The vorticity at which a superconducting ring nucleates in a non-uniform field

The linearized Ginzburg–Landau operator H = (−i∇ − A)² − 16r² acts on the continuum ring 1/3 < r < 1, with ψ = 0 at r = 1/3 and ∂ψ/∂r = 0 at r = 1. The field is B = 4 + 4r², in the hole too, so A_φ = 2r + r³. Which angular factor e^(imφ) has the lowest level E, and what is E?

Bounds are rounded outwards (lower ones down, upper ones up). Gaps come from the printed numbers.

The enclosed flux is Φ = 2r² + r⁴ quanta, and sector m has the potential (m − Φ)²/r² − 16r². Since 19/81 ≤ Φ ≤ 3, any m < 0 or m > 3 has a higher potential everywhere than the nearer of those two, and can't be lowest. Put r = 1/3 + (2/3)x and call the radial function f(x). For f > 0 obeying the boundary conditions, a sector's lowest level lies within the range of Hf/f (Barta). When its numerator and denominator are expanded in x^j(1 − x)^(n − j), with n the larger degree, Hf/f is a weighted mean of the ratios of their coefficients. Numerical solutions suggest separating the sectors at −6.2.

m = 2: Hf = [−(6561 + 26244x + 26244x²)f″ − (13122 + 26244x)f′ + (76612 − 132992x − 208640x² − 141056x³ − 43904x⁴ + 34816x⁵ + 16384x⁶ + 4096x⁷ + 1024x⁸)f]/(2916 + 11664x + 11664x²), with f′(1) = 0.
  f = x(9 − 9x + 34x² − 89x³ + 184x⁴ − 306x⁵ + 358x⁶ − 270x⁷ + 117x⁸ − 22x⁹), f′ = 9 − 18x + 102x² − 356x³ + 920x⁴ − 1836x⁵ + 2506x⁶ − 2160x⁷ + 1053x⁸ − 220x⁹,
  Hf/f = (−88272 − 313362x + 1224428x² − 10890332x³ + 32675910x⁴ − 36307278x⁵ − 24930532x⁶ + 103081973x⁷ − 95585260x⁸ + 32419332x⁹ − 3543168x¹⁰ + 4026880x¹¹ − 3316672x¹² + 884352x¹³ + 205824x¹⁴ − 78848x¹⁵ + 14848x¹⁶ − 11264x¹⁷)/(13122 + 39366x + 49572x² + 16038x³ − 52488x⁴ + 107892x⁵ − 189540x⁶ − 90396x⁷ + 683802x⁸ − 924372x⁹ + 554040x¹⁰ − 128304x¹¹).
The ratios are −88272/13122 ≈ −6.73, −1813986/262440 ≈ −6.91, −15794356/2464020 ≈ −6.41, −90152312/14406498 ≈ −6.26, −376793878/58652424 ≈ −6.42, −1161971896/176285322 ≈ −6.59, −2665853004/404863272 ≈ −6.58, −4672505767/725292306 ≈ −6.44, −6465206424/1025121258 ≈ −6.31, −7224237519/1148536584 ≈ −6.29, −6523999668/1019343204 ≈ −6.40, −4666212630/712289862 ≈ −6.55, −2565018414/386932788 ≈ −6.63, −1052668710/159862410 ≈ −6.58, −315041724/48463920 ≈ −6.50, −66766923/10152054 ≈ −6.58, −9054180/1312200 ≈ −6.90, −531441/78732 ≈ −6.75, all below −6.2.

m = 0: Hf = [−(6561 + 13122x)f″ − 13122f′ − (3740 + 21832x + 40560x² + 18464x³ − 13760x⁴ − 7296x⁵ − 1792x⁶ − 512x⁷)f]/(2916 + 5832x).
  f = x(2 − 2x + 2x² − x³), f′ = 2 − 4x + 6x² − 4x³,
  Hf/f = (4691 − 48412x + 41254x² + 1067x³ + 1290x⁴ − 2324x⁵ + 8744x⁶ − 432x⁷ − 1184x⁸ − 192x⁹ − 128x¹⁰)/(1458 + 1458x − 1458x² + 2187x³ − 1458x⁴).
The ratios are 4691/1458 ≈ 3.22, −1502/16038 ≈ −0.09, −183359/77274 ≈ −2.37, −848813/217971 ≈ −3.89, −1917627/401679 ≈ −4.77, −2579733/506655 ≈ −5.09, −2173203/442503 ≈ −4.91, −1119015/263169 ≈ −4.25, −308124/101331 ≈ −3.04, −24057/22599 ≈ −1.06, 4374/2187 ≈ 2.00, all above −6.2.

m = 1: Hf = [−(6561 + 26244x + 26244x²)f″ − (13122 + 26244x)f′ + (10192 − 81152x − 146432x² − 120320x³ − 33536x⁴ + 34816x⁵ + 16384x⁶ + 4096x⁷ + 1024x⁸)f]/(2916 + 11664x + 11664x²).
  f = x(27 − 27x + 54x² − 104x³ + 154x⁴ − 178x⁵ + 136x⁶ − 59x⁷ + 11x⁸), f′ = 27 − 54x + 162x² − 416x³ + 770x⁴ − 1068x⁵ + 952x⁶ − 472x⁷ + 99x⁸,
  Hf/f = (−216702 − 1036314x + 2018304x² − 8483428x³ + 10043320x⁴ + 11858396x⁵ − 41848628x⁶ + 38973333x⁷ − 12482366x⁸ + 601984x⁹ − 1558784x¹⁰ + 1499008x¹¹ − 383104x¹² − 104448x¹³ + 38912x¹⁴ − 7680x¹⁵ + 5632x¹⁶)/(39366 + 118098x + 78732x² + 5832x³ − 67068x⁴ + 32076x⁵ + 58320x⁶ − 330966x⁷ + 465102x⁸ − 279936x⁹ + 64152x¹⁰).
The ratios are −216702/39366 ≈ −5.50, −4503546/747954 ≈ −6.02, −39530646/6574122 ≈ −6.01, −210393262/35553330 ≈ −5.92, −782496090/132554070 ≈ −5.90, −2155789438/361495062 ≈ −5.96, −4501885814/746354574 ≈ −6.03, −7208599629/1190480328 ≈ −6.06, −8931672143/1482743718 ≈ −6.02, −8628966786/1446515334 ≈ −5.97, −6521393142/1101185118 ≈ −5.92, −3832682940/646974378 ≈ −5.92, −1716118812/287484066 ≈ −5.97, −562148910/93371778 ≈ −6.02, −125765622/20897514 ≈ −6.02, −17082657/2878092 ≈ −5.94, −1082565/183708 ≈ −5.89, all above −6.2.

m = 3: Hf = [−(6561 + 26244x + 26244x²)f″ − (13122 + 26244x)f′ + (195520 − 184832x − 270848x² − 161792x³ − 54272x⁴ + 34816x⁵ + 16384x⁶ + 4096x⁷ + 1024x⁸)f]/(2916 + 11664x + 11664x²).
  f = x(1 − x + 6x² − 13x³ + 18x⁴ − 17x⁵ + 9x⁶ − 2x⁷), f′ = 1 − 2x + 18x² − 52x³ + 90x⁴ − 102x⁵ + 63x⁶ − 16x⁷,
  Hf/f = (5906 − 216420x + 1042188x² − 2682827x³ + 2418817x⁴ + 1018893x⁵ − 3319266x⁶ + 1949504x⁷ − 325888x⁸ + 222720x⁹ − 254464x¹⁰ + 101888x¹¹ + 13312x¹² − 6656x¹³ + 512x¹⁴ − 1024x¹⁵)/(1458 + 4374x + 8748x² + 10206x³ − 14580x⁴ + 4374x⁵ + 18954x⁶ − 49572x⁷ + 40824x⁸ − 11664x⁹).
The ratios are 5906/1458 ≈ 4.05, −127830/26244 ≈ −4.87, −1367562/223074 ≈ −6.13, −6141373/1185354 ≈ −5.18, −19199633/4372542 ≈ −4.39, −50275636/11776266 ≈ −4.27, −108866231/23814972 ≈ −4.57, −181576459/36740142 ≈ −4.94, −224899368/43528590 ≈ −5.17, −205717014/39535128 ≈ −5.20, −139602744/27242730 ≈ −5.12, −70230483/13954518 ≈ −5.03, −25595433/5133618 ≈ −4.99, −6275232/1278666 ≈ −4.91, −850743/192456 ≈ −4.42, −32805/13122 ≈ −2.50, all above −6.2.

So the ground state has m = 2. Polynomials fitted to flatten Hf/f about the numerical energies, checked exactly, for it and for m = 1, which lies about 0.637 higher:
degree | E ≥ | E ≤ | m = 1 level ≥ | ≤ | E's gap/splitting | seconds
3 | −15 | 40 | −12 | 17 | 86 | 0.005
4 | −16 | 8 | −11 | 2 | 38 | 0.01
6 | −8.8 | −3.9 | −6.9 | −4.9 | 7.7 | 0.02
8 | −6.91 | −6.26 | −6.07 | −5.85 | 1.0 | 0.02
11 | −6.615 | −6.588 | −5.9678 | −5.9606 | 0.042 | 0.04
15 | −6.60178 | −6.60147 | −5.964295 | −5.964230 | 4.9e-4 | 0.06
20 | −6.60162240 | −6.60162151 | −5.96426287 | −5.96426271 | 1.4e-6 | 0.08

The candidate sectors' lowest levels are about −2.223 (m = 0), −5.9643 (m = 1), −6.6016 (m = 2) and −4.442 (m = 3).

The lowest sector as B is scaled:
factor | m | lower | upper
0.3 | 1 | −7.0586 | −7.0585
0.55 | 1 | −7.2623 | −7.2622
0.85 | 1 | −6.6300 | −6.6299
1 | 2 | −6.6017 | −6.6016
1.1 | 2 | −6.5391 | −6.5390
So E is lower at factor 0.55 than at 0.3, although the field is stronger.